The ⁵R terms of i²⁰ with contact repulsion: a test of Hund's first rule by pair counting

20 spin-½ fermions occupy the 26 states of one l = 6 shell, without spin–orbit coupling. With n_λ the number of pairs of orbital angular momentum λ,
H = 100 n₀ + 25 n₂ + 15 n₄ + 11 n₆ + 10 n₈ + 10 n₁₀ + 16 n₁₂,
scaled and rounded from a contact repulsion. Bound E, the lowest of the 39 ⁵R terms, and compare it with the term that Hund's rules pick.

Bounds are rounded outwards (lower ones down, upper ones up), and the distance to Hund's term up. Gaps and percentages come from the printed numbers.

Hund's term ⁷(L = 21) occurs once and contains the determinant with m = 6, …, −6 up and m = 6, 5, 4, 3, 2, 1, 0 down. That has n₀ = 7/13, n₁ = 63/13, n₂ = 35/13, n₃ ≈ 11.65, n₄ = 63/13, n₅ ≈ 18.88, n₆ = 7, n₇ ≈ 26.59, n₈ = 119/13, n₉ ≈ 34.90, n₁₀ = 147/13, n₁₁ ≈ 44.14 and n₁₂ = 175/13, so, from the unrounded numbers, E(⁷(L = 21)) ≈ 690.846.

Minimizing ⟨H⟩ over mean n_λ ≥ 0, under conditions that every state obeys, bounds E from below. Of the 190 pairs, spin 2 makes Y = n₁ + n₃ + n₅ + n₇ + n₉ + n₁₁ = S(S + 1)/2 + 3·20·18/8 = 138 triplets. L = 13 fixes X = 2 n₁ + 6 n₂ + 12 n₃ + 20 n₄ + 30 n₅ + 42 n₆ + 56 n₇ + 72 n₈ + 90 n₉ + 110 n₁₀ + 132 n₁₁ + 156 n₁₂ at 182 + 20·18·42 = 15302. So E ≥ 520.00, at n₇ = 431/17, n₈ = 52 and n₉ ≈ 112.65. The squares of the charge and spin multipoles of rank k ≤ 12 can't be negative: G_k = 20 + 2 Σ R_k n_λ ≥ 0 and G′_k = 60 + 2 (Σ_(λ odd) − 3 Σ_(λ even)) R_k n_λ ≥ 0, with the 6j symbol R_k = 13(−1)^λ{6 6 λ; 6 6 k}. The six holes form pairs too. In a channel of w = 2λ + 1 (singlet) or 3(2λ + 1) (triplet) states, reordering the operators counts h_λ = n_λ + w(1 − 2·20/26) ≥ 0 of them, so n₀ ≥ 7/13, n₁ ≥ 63/13, n₂ ≥ 35/13, n₃ ≥ 147/13, n₄ ≥ 63/13, n₅ ≥ 231/13, n₆ ≥ 7, n₇ ≥ 315/13, n₈ ≥ 119/13, n₉ ≥ 399/13, n₁₀ ≥ 147/13, n₁₁ ≥ 483/13 and n₁₂ ≥ 175/13. With v particles unpaired (the seniority), the quasi-spin Casimir gives n₀ = (20 − v)(8 − v)/52. The levels divide into 1 with v = 4 and 38 with v = 6, so n₀ ≤ 16/13.

Each step imposes the violated condition that raises the bound most. Only the closest runners-up are named, and bounds come from the unrounded minima.
1. Imposing n₁₂ ≥ 175/13 gives E ≥ 600.76, at n₇ ≈ 58.61, n₈ = 501/13, n₉ ≈ 79.39 and n₁₂ = 175/13. In its place, n₀ ≥ 7/13 would give 568.46, n₂ ≥ 35/13 would give 560.38 and n₄ ≥ 63/13 would give 544.23.
2. Imposing n₀ ≥ 7/13 gives E ≥ 649.23, at n₀ = 7/13, n₇ = 977/17, n₈ = 38, n₉ ≈ 80.53 and n₁₂ = 175/13. In its place, n₂ ≥ 35/13 would give 641.15, n₄ ≥ 63/13 would give 625.00 and n₆ ≥ 7 would give 607.76.
3. Imposing n₂ ≥ 35/13 gives E ≥ 689.61, at n₀ = 7/13, n₂ = 35/13, n₇ ≈ 52.24, n₈ = 459/13, n₉ ≈ 85.76 and n₁₂ = 175/13. In its place, n₄ ≥ 63/13 would give 673.46.
4. Imposing n₄ ≥ 63/13 gives E ≥ 713.84, at n₀ = 7/13, n₂ = 35/13, n₄ = 63/13, n₇ ≈ 44.83, n₈ = 396/13, n₉ ≈ 93.17 and n₁₂ = 175/13. In its place, n₆ ≥ 7 would give 696.61.
5. Imposing n₆ ≥ 7 gives E ≥ 720.84, at n₀ = 7/13, n₂ = 35/13, n₄ = 63/13, n₆ = 7, n₇ ≈ 38.66, n₈ = 305/13, n₉ ≈ 99.34 and n₁₂ = 175/13. In its place, n₁ ≥ 63/13 would give no gain.
6. Imposing n₁ ≥ 63/13 gains nothing, but moves the minimum to n₀ = 7/13, n₁ = 63/13, n₂ = 35/13, n₄ = 63/13, n₆ = 7, n₇ ≈ 26.11, n₈ = 305/13, n₉ ≈ 107.04 and n₁₂ = 175/13.
7. Imposing n₃ ≥ 147/13 gains nothing, but moves the minimum to n₀ = 7/13, n₁ = 63/13, n₂ = 35/13, n₃ = 147/13, n₄ = 63/13, n₆ = 7, n₇ ≈ 0.172, n₈ = 305/13, n₉ ≈ 121.67 and n₁₂ = 175/13.
8. Imposing n₅ ≥ 231/13 gains nothing, but moves the minimum to n₀ = 7/13, n₁ = 63/13, n₂ = 35/13, n₃ = 147/13, n₄ = 63/13, n₅ = 231/13, n₆ = 7, n₉ ≈ 100.06, n₁₀ = 305/13, n₁₁ ≈ 4.02 and n₁₂ = 175/13.
9. Imposing n₇ ≥ 315/13 gains nothing, but moves the minimum to n₀ = 7/13, n₁ = 63/13, n₂ = 35/13, n₃ = 147/13, n₄ = 63/13, n₅ = 231/13, n₆ = 7, n₇ = 315/13, n₉ ≈ 56.21, n₁₀ = 305/13, n₁₁ ≈ 23.63 and n₁₂ = 175/13.
10. Imposing n₈ ≥ 119/13 gains nothing, but moves the minimum to n₀ = 7/13, n₁ = 63/13, n₂ = 35/13, n₃ = 147/13, n₄ = 63/13, n₅ = 231/13, n₆ = 7, n₇ = 315/13, n₈ = 119/13, n₉ ≈ 47.93, n₁₀ = 186/13, n₁₁ ≈ 31.92 and n₁₂ = 175/13.
11. Imposing n₁₁ ≥ 483/13 gains nothing, but moves the minimum to n₀ = 7/13, n₁ = 63/13, n₂ = 35/13, n₃ = 147/13, n₄ = 63/13, n₅ = 231/13, n₆ = 7, n₇ = 315/13, n₈ ≈ 14.94, n₉ = 555/13, n₁₀ ≈ 8.52, n₁₁ = 483/13 and n₁₂ = 175/13.
12. Imposing n₁₀ ≥ 147/13 gains nothing, but moves the minimum to n₀ = 7/13, n₁ ≈ 6.05, n₂ = 35/13, n₃ = 147/13, n₄ = 63/13, n₅ = 231/13, n₆ = 7, n₇ = 315/13, n₈ = 158/13, n₉ ≈ 41.49, n₁₀ = 147/13, n₁₁ = 483/13 and n₁₂ = 175/13.
13. G₂ = 20 + (770 n₀ + 715 n₁ + 609 n₂ + 460 n₃ + 280 n₄ + 85 n₅ − 105 n₆ − 266 n₇ − 370 n₈ − 385 n₉ − 275 n₁₀ + 484 n₁₂)/385 is −5.4 there. Imposing G₂ ≥ 0 gains nothing, but moves the minimum to n₀ = 7/13, n₁ ≈ 7.55, n₂ = 35/13, n₃ = 147/13, n₄ = 63/13, n₅ = 231/13, n₆ = 7, n₇ = 315/13, n₈ = 119/13, n₉ ≈ 39.57, n₁₀ = 186/13, n₁₁ = 977/26 and n₁₂ = 175/13.
14. G₃ = 20 − (308 n₀ + 264 n₁ + 184 n₂ + 83 n₃ − 19 n₄ − 100 n₅ − 140 n₆ − 126 n₇ − 58 n₈ + 44 n₉ + 132 n₁₀ + 121 n₁₁ − 121 n₁₂)/154 is −4.1 there. Imposing G₃ ≥ 0 gains nothing, but moves the minimum to n₀ = 7/13, n₁ = 63/13, n₂ = 35/13, n₃ ≈ 14.40, n₄ = 63/13, n₅ = 231/13, n₆ = 7, n₇ = 315/13, n₈ ≈ 10.47, n₉ ≈ 37.91, n₁₀ ≈ 12.99, n₁₁ ≈ 38.84 and n₁₂ = 175/13.
Now all 37 hold. The linear program's multipliers give a certificate, in which no term after the first is negative in this sector. Using Σ n_λ = 190,
H = 9371/13 + 6 h₁₂ + 90 h₀ + 15 h₂ + 5 h₄ + h₆ − 10 (Y − 138) ≥ 9371/13.

The best ⁵R vector in 227 determinants, with n_λ ≈ 0.54, 5.27, 2.69, 12.41, 4.87, 19.58, 7.20, 26.75, 10.21, 33.20, 13.03, 40.79, 13.47, gives E ≤ 721.22. Its excess of 0.38 over 720.84 comes from the certificate's terms (multiplier times value in the unrounded state), led by 1·0.196 for h₆ (52%), 5·0.0224 for h₄ (29%), 6·0.00775 for h₁₂ (12%) and 15·0.000640 for h₂ (3%). The other 4% is rounding. The linear program (20 ms) leaves a gap of 1.3% of 30.38, that vector's distance to ⁷(L = 21). For O cubic in the fermion operators, O†O + OO† ≥ 0 has no three-body part. These T1 and T2 conditions (0.3 s) don't change the figure.
So 29.99 ≤ E − E(⁷(L = 21)) ≤ 30.38. The ⁵R terms obey Hund's first rule, as is proved from step 4 on.

Lower and upper bounds on the lowest term of each of these types, measured from ⁷(L = 21):
term | how many | linear program | + T1, T2 | at most
⁵M | 52 | 29.99 | 29.99 | 30.40
⁵N | 54 | 29.99 | 29.99 | 30.46
⁵O | 48 | 29.99 | 29.99 | 30.19
⁵Q | 46 | 29.99 | 29.99 | 30.32
⁵R | 39 | 29.99 | 29.99 | 30.38
⁵T | 37 | 29.99 | 29.99 | 30.56
⁵U | 29 | 29.99 | 29.99 | 30.58
⁵V | 26 | 29.99 | 29.99 | 30.76
⁵W | 20 | 29.99 | 29.99 | 30.81